Delsarte–Yudin bounds for 17 particles on the sphere S⁴ with the double-Gaussian potential exp(−1.5r²) − 0.25 exp(−0.375r²)

N = 17 classical particles lie on the unit sphere in ℝ⁵, and r is the chord between two. The energy E sums exp(−1.5r²) − 0.25 exp(−0.375r²) over all 136 pairs, and E₀ is its minimum. Particles may coincide.

Bounds are rounded outwards (lower ones down, upper ones up). Gaps and the slack on the trial come from the printed bounds, and shares of the slack are rounded so that they add up.

Write exp(−1.5r²) − 0.25 exp(−0.375r²) as f(t), with t = x·y = 1 − r²/2. The zonal polynomials of S⁴ are P₁ = t, P₂ = (5t² − 1)/4, P₃ = (7t³ − 3t)/4, P₄ = (21t⁴ − 14t² + 1)/8, P₅ = (33t⁵ − 30t³ + 5t)/8, … By the addition theorem, each structure factor S_k = 1 + (2/17) Σ_pairs P_k(t) is a sum of squares. For h = Σ c_k P_k,
E = 144.5 c₀ − 8.5 h(1) + Σ_pairs (f − h) + 8.5 Σ_(k≥1) c_k S_k,
so E₀ ≥ 144.5 c₀ − 8.5 h(1) if h ≤ f and c₁, c₂, … ≥ 0. Numerically f = −0.0132 + 0.181 P₁ + 0.262 P₂ + 0.186 P₃ + 0.0892 P₄ + 0.0328 P₅ + 0.00976 P₆ + 0.00244 P₇ + 0.000527 P₈ + … No coefficient with 1 ≤ k ≤ 20 is below −10⁻⁵.

Linear programs find h, and interval arithmetic proves h ≤ f. The dual optimum (uncertified) gives a particle w partners at each contact point t, and its first negative S_k shows the least degree worth trying next.
degree | t (w) with w ≥ 0.01 | f(t) | lower bound | next S_k ≤ −0.002 (k ≤ 20) | seconds
1 | −0.063 (16) | −0.071 | −9.72 | S₂ = −2.9 | 0.04
2 | −1 (2.3), 0.093 (13.7) | −0.053, −0.061 | −8.13 | S₃ = −2.2 | 0.05
3 | −0.582 (5.6), 0.219 (10.4) | −0.068, −0.043 | −7.0420 | S₇ = −0.093 | 0.04
7 | −0.601 (4.9), −0.391 (0.85), 0.222 (10.3) | −0.067, −0.073, −0.043 | −7.0320 | – | 0.05

The best of 300 descents has, numerically, 3 kinds of site (8 + 8 + 1). Its pairs lie at t = −0.771 (×4), −0.574 (×32), −0.570 (×4), −0.464 (×8), 0.115 (×24), 0.215 (×24), 0.260 (×32), 0.338 (×8), where f = −0.06131, −0.06789, −0.06800, −0.07102, −0.05848, −0.04389, −0.03490, −0.01480 (at the unrounded t). Its S_k start 4×10⁻⁸, 0.0051, 0.048, 0.64, 2.4, 1.1, 0.11, 1.0. Its verified energy gives −7.0320 ≤ E₀ ≤ −6.9500. Random positions average −1.796, so the correlation energy (the amount that the upper bound saves) is 5.154. Relative to the correlation energy, the gap is 54% at degree 1, 23% at 2, 1.8% at 3 and 1.6% at 7.

A short certificate is exactly
h = −0.0279 + 0.1315 P₁ + 0.1693 P₂ + 0.0813 P₃,
with h ≤ f proved on 15 subintervals. It has h(1) = 0.3542 against f(1) = 0.75, so E₀ ≥ −7.0423. Its slack on the trial is 0.0923. From unrounded values, the S_k supply 43.6% of that, including S₂ (7.9%) and S₃ (35.7%). The table shares out the rest, assigning the trial's pairs to the nearest local minimum of f − h.
t | P₁, P₂, P₃ | f | h | pairs | share of slack
−0.582 | −0.582, 0.173, 0.092 | −0.06764 | −0.06764 | 48 | 17.0%
0.219 | 0.219, −0.19, −0.146 | −0.04313 | −0.04314 | 88 | 39.4%

The same h gives E₀ ≥ −0.01395N² − 0.1771N for every N.
N | lower | upper
15 | −5.796 | −5.689
16 | −6.40480 | −6.40154
17 | −7.0423 | −6.9500
18 | −7.708 | −7.559
19 | −8.401 | −8.228